The mean repulsion in the lowest D level of four bosons on a centre of charge 10, from bounds on energies

Four identical spinless bosons of unit mass and charge −1 move around a fixed charge Z = 10. In the continuum and in atomic units, H = Σᵢ(pᵢ²/2 − 10/rᵢ) + Σᵢ<ⱼ 1/rᵢⱼ. The sector D has L = 2 and even parity, with multiplets at E₁ ≤ E₂ ≤ …. Enclose the mean of A = Σᵢ<ⱼ 1/rᵢⱼ in the exact state at E₁.

Bounds are rounded outwards (lower ones down, upper ones up), with the last percentage rounded down. Widths and that percentage come from the printed numbers.

Let E(s) be the lowest D level of H + sA. Using the exact state as a trial function for it gives E(s) ≤ E₁ + s⟨A⟩. So an upper bound on E₁ and a lower bound on E(s) confine ⟨A⟩, from below if s > 0 and from above if s < 0. With 320 Gaussians exp(−Σ aᵢⱼ rᵢ·rⱼ) times (uₓ + iu_y)(vₓ + iv_y), with u and v linear in the rᵢ, projected on D, E₁ ≤ −134.77539. That state has ⟨A⟩ = 19.478, which isn't a bound. A separate calculation gives E₁ ≥ −134.777 and E₂ ≥ −133.595.

The free step is s = −1, where the sector begins with 1s³3d at −155.556. It gives ⟨A⟩ ≤ 20.781. For comparison, unscreened orbitals (1s³3d) have, in Slater integrals, 3F⁰(1s,1s) + 3F⁰(1s,3d) + 3G²(1s,3d)/5 = (15/8 + 5457/16384 + 243/327680)Z ≈ 2.2088Z = 22.088.

Smaller steps need Temple's inequality, and so a lower bound ρ on the second level of H + sA. For s > 0, A ≥ 0 lets ρ stay at −133.595. For s < 0, H + sA = (1 − |s|)H + |s|(H − A), so ρ = −133.595(1 − |s|) − 155.556|s| will do. We reoptimize the Gaussians for each s, and use the form of the inequality that weights the residual by inverse kinetic energy, in ball arithmetic. The sixth column is the width of E(s)'s enclosure divided by the size of s.
s | ρ | E(s) ≤ | E(s) ≥ | ⟨A⟩ | width per step | seconds
−0.03 | −134.254 | −135.36089 | −135.36420 | ≤ 19.627 | 0.11 | 220
−0.01 | −133.815 | −134.97030 | −134.97348 | ≤ 19.809 | 0.32 | 220
−0.003 | −133.661 | −134.83384 | −134.83700 | ≤ 20.54 | 1.1 | 210
0.003 | −133.595 | −134.71697 | −134.72031 | ≥ 18.36 | 1.1 | 210
0.01 | −133.595 | −134.58074 | −134.58458 | ≥ 19.081 | 0.38 | 210
0.03 | −133.595 | −134.19223 | −134.19870 | ≥ 19.223 | 0.22 | 230

The best steps are 0.03 and −0.03, so 19.223 ≤ ⟨A⟩ ≤ 19.627, a width of 2.1% of 19.478. At s = 0 the same inequality gives E₁ ≥ −134.77860, a width of only 0.0032. The upper bounds at s = 0 and ±0.03 bend as −1.3s², so a step costs about 1.3|s| + 0.0032/|s|. That is least at |s| = 0.050, where the two sides add up to 0.26, against the actual 0.40.

With −134.777 ≤ E₁ ≤ −134.77539, the virial theorem 2E₁ = ⟨A⟩ − 10⟨Σ1/rᵢ⟩ puts ⟨Σ1/rᵢ⟩ in [28.877, 28.919], against 31.11 without repulsion. By Jensen's inequality the mean distance between two bosons is at least 6/19.627 ≥ 0.305, and the trial state's is 0.875. The unscreened 22.088 is at least 12% too high.